Casimir bounds for Fe₅Ni₃ as an 8-site fragment of the triangular lattice

Sites 1, 2, 5 are Ni²⁺ (s = 1); sites 3, 4, 6, 7, 8 are Fe³⁺ (s = 5/2). H = Σ J Sᵢ·Sⱼ over 13 bonds (model values, cm⁻¹):
J = 30 on 3–4, 3–6, 3–7, 4–7, 4–8, 6–7, 7–8
J = 10 on 1–3, 1–4, 2–3, 2–6, 4–5, 5–8
Bound E₀, the lowest of its 209,952 energies, by splitting H into solvable pieces.

Bounds are rounded outwards (lower ones down, upper ones up). Gaps, the slack and its shares come from the printed numbers.

If H is a sum of pieces, E₀ is at least the sum of their lowest eigenvalues. S(A) sums the spins on the sites A, so S(A)² = Σ s(s+1) + 2Σ Sᵢ·Sⱼ. Two such spins of sizes a and b, coupled to c (written a ⊗ b → c), have S(A)·S(B) = [c(c+1) − a(a+1) − b(b+1)]/2. Images are under (2 5)(3 4)(6 8).

Minimizing each bond, E₀ ≥ −6×10×1×(5/2 + 1) − 7×30×(5/2)×(5/2 + 1) = −2047.5. That would need S₇·S(3,4,6,8) = −4×8.75 = −35, below its minimum −27.5.

A star is a site with some of its neighbours. A linear program shares the couplings among stars:
  10 S₃·S(1,2,4,6,7) ≥ −10×(5/2)×(19/2 + 1) = −262.5; likewise S₄·S(1,3,5,7,8)
  15 S₇·S(3,4,6,8) ≥ −15×(5/2)×(10 + 1) = −412.5
  5 S₃·S(4,6,7) ≥ −5×(5/2)×(15/2 + 1) = −106.25; likewise S₄·S(3,7,8)
  10 S₆·S(2,3,7) ≥ −10×(5/2)×(6 + 1) = −175; likewise S₈·S(4,5,7)
  5 S₆·S(3,7) ≥ −5×(5/2)×(5 + 1) = −75; likewise S₈·S(4,7)
Pairs in several pieces get their full J: 2×10 + 2×5 = 30 on 3–4, 3–6; 15 + 10 + 5 = 30 on 3–7, 6–7 (and pairs equivalent by symmetry). So E₀ ≥ −2×262.5 − 412.5 − 2×106.25 − 2×175 − 2×75 = −1650. No weights do better: ⟨Sᵢ·Sⱼ⟩ = −2.5 on 1–3, 1–4, 2–3, 2–6, 4–5, 5–8; −7.5 on 3–4, 3–6, 4–8, 6–7, 7–8; −6.25 on 3–7, 4–7 obeys all such inequalities at this energy. But it makes S(3,6,7)² = 26.25 + 2×(−2×7.5 − 6.25) = −16.25, below its minimum 0.75.

Adding triangles:
  5 S(1,3,4)² ≥ 0
  10 S₂·S(3,6) ≥ −10×1×(5 + 1) = −60; likewise S₅·S(4,8)
  15 S(3,6,7)² ≥ 15×(1/2)×(3/2) = 11.25; likewise S(4,7,8)²
  20 S₃·S₄ ≥ −20×(5/2)×(5/2 + 1) = −175
Pairs in several pieces get their full J: 20 + 10 = 30 on 3–4 (and pairs equivalent by symmetry). Subtract the squares' s(s+1) terms, 5×2 + 100×8.75 = 885. So E₀ ≥ −2×60 + 2×11.25 − 175 − 885 = −1157.5. Bicliques such as S(1,7)·S(3,4) gain nothing.

S(A)², S(B)² and S(A)·S(B) commute, so mixed pieces are solvable too, bonded or not:
  5.9 S₃·S(1,4,6,7) + 1.35 S(1,4,6,7)² is least at 5/2 ⊗ 9/2 → 2: 5.9×(−13.75) + 1.35×24.75 = −47.7125 [2 images]
  7 S₃·S(2,4,6,7) + 1.75 S(2,4,6,7)² is least at 5/2 ⊗ 9/2 → 2: 7×(−13.75) + 1.75×24.75 = −52.9375 [2 images]
  7.1 S₇·S(3,4,6,8) + 2.1 S(3,4,6,8)² is least at 5/2 ⊗ 4 → 3/2: 7.1×(−12.5) + 2.1×20 = −46.75
  −2.7 S(1,3)·S(7,8) + 0.7 S(1,3)² + 1.6 S(7,8)² is least at 7/2 ⊗ 2 → 11/2: −2.7×7 + 0.7×15.75 + 1.6×6 = 1.725 [2 images]
  3 S(2,7)·S(3,6) − 1.75 S(2,7)² + 2.25 S(3,6)² is least at 7/2 ⊗ 3 → 1/2: 3×(−13.5) − 1.75×15.75 + 2.25×12 = −41.0625 [2 images]
  3.5 S(3,8)·S(6,7) + 0.7 S(3,8)² + 3.5 S(6,7)² is least at 5 ⊗ 3 → 2: 3.5×(−18) + 0.7×30 + 3.5×12 = 0 [2 images]
  −3.5 S₃·S(5,8) + 1.75 S(5,8)² is least at 5/2 ⊗ 5/2 → 5: −3.5×6.25 + 1.75×8.75 = −6.5625 [2 images]
  −5.6 S₆·S(4,8) + 2.45 S(4,8)² is least at 5/2 ⊗ 2 → 9/2: −5.6×5 + 2.45×6 = −13.3 [2 images]
Pairs in several pieces get their full J: 5.9 + 2.7 + 1.4 = 10 on 1–3; 2.7 − 2.7 = 0 on 1–6; 2×2.7 − 2×2.7 = 0 on 1–7; 7 + 3 = 10 on 2–3; 3.5 − 3.5 = 0 on 2–4, 2–7; 2×3.5 + 3 = 10 on 2–6; 2×7 + 2×5.9 + 4.2 = 30 on 3–4; 7 + 5.9 + 4.9 + 4.5 + 4.2 + 3.5 = 30 on 3–6; 7.1 + 7 + 5.9 + 2×3.5 + 3 + 2.7 − 2.7 = 30 on 3–7; 4.2 + 3.5 + 2.7 + 1.4 − 2.7 − 3.5 − 5.6 = 0 on 3–8; 7.1 + 7 + 2×3.5 + 3.2 + 3 + 2.7 = 30 on 6–7; 4.2 + 2×3.5 − 2×5.6 = 0 on 6–8 (and pairs equivalent by symmetry). Subtract the squares' s(s+1) terms, 70.4×8.75 + 7.6×2 = 631.2. So E₀ ≥ −2×47.7125 − 2×52.9375 − 46.75 + 2×1.725 − 2×41.0625 − 2×6.5625 − 2×13.3 − 631.2 = −997.65.

Any state's mean energy bounds E₀ from above. A collinear state with 2, 4, 7 down frustrates 1–3, 3–6, 4–7, 5–8 and gives −5×187.5 − 4×25 + 2×25 + 2×187.5 = −612.5. In a coupled state Sᵢ acts as gᵢS(A) (projection theorem), with g = 1 at first. Joining A to B adds the energy K times the product S(A)·S(B), where K = Σ J gᵢgⱼ over the bonds between them:
  Align S(1,2,5) to 3: g = 1/3.
  Align S(3,8) to 5: g = 1/2.
  Align S(4,6) to 5: g = 1/2.
  S(3,8) with S(4,6), 5 ⊗ 5 → 4: product (20 − 30 − 30)/2 = −20, K = 3×30×(1/2)×(1/2) = 22.5, energy −450; g scales by 1/2 and 1/2.
  S(3,4,6,8) with S₇, 4 ⊗ 5/2 → 3/2: product (3.75 − 20 − 8.75)/2 = −12.5, K = 4×30×(1/4) = 30, energy −375; g scales by (20 − 12.5)/3.75 = 2 and −1.
  S(1,2,5) with S(3,4,6,7,8), 3 ⊗ 3/2 → 3/2: product (3.75 − 12 − 3.75)/2 = −6, K = 6×10×(1/3)×(1/2) = 10, energy −60.
So E₀ ≤ −450 − 375 − 60 = −885, with S = 3/2.

method | certified E₀ | relative gap to −939.16
13 bonds | ≥ −2047.50 | 118%
+ 74 stars | ≥ −1650.00 | 76%
+ 6 triangles | ≥ −1157.50 | 23%
+ 5 bicliques | ≥ −1157.50 | 23%
15 pieces as above | ≥ −997.65 | 6.2%
best mixed pieces found (0.1 s) | ≥ −994.37 | 5.9%
SDP, ⟨O†O⟩ ≥ 0 for O linear in the spins (16 moments, <0.1 s) | ≥ −1103.45 | 17%
SDP, O quadratic (230 moments, <0.1 s) | ≥ −950.04 | 1.2%
collinear | ≤ −612.50 | 35%
coupled | ≤ −885.00 | 5.8%
matrix-product state (78 multiplets kept, S = 3/2, 1 s) | ≤ −939.16 | 0

Uncertified ⟨Sᵢ·Sⱼ⟩, averaged over images, in the matrix-product state (coupled state in brackets): −0.35 (−1.00) on 1–3, −0.76 (−1.00) on 2–3, −1.69 (−1.00) on 2–6, −7.08 (−5.00) on 3–4, −4.98 (−5.00) on 3–6, −1.00 (−3.13) on 3–7, −5.20 (−3.13) on 6–7. The last split's slack, −939.16 + 997.65 = 58.49, divides among its pieces by how far their means in that state (from unrounded correlations) exceed their minima:
piece | mean | minimum | share with images
−5.6 S₆·S(4,8) + 2.45 S(4,8)² | −6.5 | −13.3 | 23%
3 S(2,7)·S(3,6) − 1.75 S(2,7)² + 2.25 S(3,6)² | −35.9 | −41.0625 | 18%
−2.7 S(1,3)·S(7,8) + 0.7 S(1,3)² + 1.6 S(7,8)² | 6.4 | 1.725 | 16%
5.9 S₃·S(1,4,6,7) + 1.35 S(1,4,6,7)² | −44.0 | −47.7125 | 13%
7 S₃·S(2,4,6,7) + 1.75 S(2,4,6,7)² | −49.5 | −52.9375 | 12%
3.5 S(3,8)·S(6,7) + 0.7 S(3,8)² + 3.5 S(6,7)² | 3.2 | 0 | 11%
−3.5 S₃·S(5,8) + 1.75 S(5,8)² | −4.4 | −6.5625 | 7%
7.1 S₇·S(3,4,6,8) + 2.1 S(3,4,6,8)² | −46.46 | −46.75 | <0.5%